Quantum free energy of scalar vibrations on the face-centred cubic lattice with two types of bond at T = 1/4

The infinite face-centred cubic lattice has a site at each integer (r₁,r₂,r₃). Sites that differ by (0,1,0), (0,0,1), (1,−1,0) or (1,0,−1) share a bond of type 1, and those that differ by (1,0,0) or (0,1,−1) share a bond of type 2. Each site has one displacement u, with mass 1 and a pinning energy (1/2)u². Bonds have energy ½κ(u − u′)², with κ = 1 on type 1 and 2 on type 2. With ħ and Boltzmann's constant 1, bound W, the excess of the quantum over the classical free energy per mode.

Bounds are rounded outwards (lower ones down, upper ones up), and the gaps between them come from the printed numbers.

W is the mean of g = T ln(sinh y/y), y = 2√x, over the eigenvalues x = ω² of D, the matrix of force constants. As a sum of T ln(1 + x/ν²) over Matsubara frequencies ν, g(x) has derivatives of alternating sign. The largest absolute row sum of D is 33, so x ≤ 33, and pinning gives x ≥ 1.

Summing the squares in a row of Dᵏ gives the diagonal of D²ᵏ.
D²: 17² + 4×2² + 8×1² = 313; D⁴: 313² + 4×64² + 8×26² + 4×10² + 22×4² + 8×2² + 8×1² = 120553; D⁶: 6041² + 4×1674² + 8×558² + 4×462² + 4×180² + 16×159² + 2×156² + 8×66² + 8×36² + 16×27² + 24×12² + 8×9² + 4×8² + 16×6² + 16×3² + 8×1² = 51692209.

For k = 0, 1, …, the moments mₖ = ⟨xᵏ⟩ begin 1, 17, 313, 6041, 120553, 2469497, 51692209, 1102088081. The means of (33 − x)xᵏ begin 16, 248, 4288, 78800, 1508752, 29801192. Those of (x − 1)xᵏ begin 16, 296, 5728, 114512, 2348944, 49222712, and with both factors 232, 4040, 74512, 1429952.

A Gauss, Radau or Lobatto rule replaces the spectrum by a few weighted nodes with the same moments up to order K, fixing none, one or both ends of x's range as nodes. The others are the roots of a polynomial that is orthogonal under the weight which vanishes at those ends. The rule integrates a Hermite interpolant of g, whose remainder has one sign, so rules with a node at 1 give lower bounds and the others upper bounds.
K = 1: Lobatto gives (1/2) g(1) + (1/2) g(33) ≈ 0.074 + 1.044, so W ≥ 1.118.
   Gauss gives g(17), so W ≤ 1.361.
K = 2: Radau gives (3/35) g(1) + (32/35) g(37/2) ≈ 0.0128 + 1.3159, so W ≥ 1.328.
   Radau gives (32/35) g(31/2) + (3/35) g(33) ≈ 1.170 + 0.179, so W ≤ 1.349.
K = 3: Lobatto gives (111/1904) g(1) + 0.90686 g(505/29) + (63/1808) g(33) ≈ 0.00868 + 1.25397 + 0.07278, so W ≥ 1.3354.
   Gauss, from the roots of x² − 30x + 197, gives 0.3110 g(15 − 2√7) + 0.6890 g(15 + 2√7) ≈ 0.2884 + 1.0538, so W ≤ 1.3422.
K = 4: Radau, from the roots of 21x² − 712x + 5654, gives (123/4963) g(1) + 0.4356126 g(12.69267) + 0.539604 g(21.2121) ≈ 0.003688 + 0.486639 + 0.849571, so W ≥ 1.3398.
   Radau, from the roots of 37x² − 1028x + 6018, gives 0.23011 g(8.3841) + 0.759965 g(19.3997) + (41/4129) g(33) ≈ 0.19223 + 1.12857 + 0.02074, so W ≤ 1.3416.
K = 5: Lobatto, from the roots of 5027x² − 160002x + 1171708, gives 0.01914 g(1) + 0.343638 g(11.4220) + 0.6330759 g(20.40657) + 0.0041496 g(33) ≈ 0.002848 + 0.356973 + 0.971851 + 0.008667, so W ≥ 1.34033.
   Gauss, from the roots of 41x³ − 1791x² + 23226x − 81940, gives 0.1027925 g(5.7219) + 0.5417943 g(15.66672) + 0.3554132 g(22.2943) ≈ 0.064903 + 0.698126 + 0.577983, so W ≤ 1.34102.
K = 6: Radau, from the roots of 7558x³ − 361653x² + 5349428x − 23585250, gives 0.009923928 g(1) + 0.1533545 g(8.06577) + 0.5684532 g(16.9236) + 0.2682684 g(22.86099) ≈ 0.001477 + 0.124598 + 0.771251 + 0.443422, so W ≥ 1.34074.
   Radau, from the roots of 3706x³ − 153961x² + 1879136x − 6117110, gives 0.084391 g(5.1787) + 0.472185 g(14.7366) + 0.442193 g(21.6284) + 0.001231 g(33) ≈ 0.049425 + 0.583880 + 0.705074 + 0.002571, so W ≤ 1.34095.

Gaps are relative to the last row's midpoint, W ≈ 1.34, and some odd K are skipped.
K | W ≥ | W ≤ | gap/W
6 | 1.34074 | 1.34095 | 0.016%
7 | 1.340791 | 1.340881 | 0.0067%
8 | 1.340840 | 1.340872 | 0.0024%
10 | 1.3408544 | 1.3408597 | 0.00040%
12 | 1.34085663 | 1.34085758 | 7.1×10⁻⁵%
These rules and 16 exact moments took 0.06 s. The Wigner–Kirkwood series begins 17/6 − 313/45 + 13808/405 − 964424/4725 ≈ −174.1, with growing terms. Over a range of T, K = 8 gives:
T | W ≥ | W ≤
1 | 0.624082 | 0.624083
1/2 | 0.993774 | 0.993776
1/4 | 1.340840 | 1.340872
1/8 | 1.600640 | 1.600741
1/16 | 1.77385 | 1.77400

The derivatives of √x and ln x alternate too, so the K = 12 rules put the zero-point energy per mode at 2.033808 ≤ ⟨ω⟩/2 ≤ 2.033825. Applied to T ln(2 sinh y), which includes the classical T ln(ω/T), they give the whole free energy per mode, 2.033796 ≤ f ≤ 2.033817.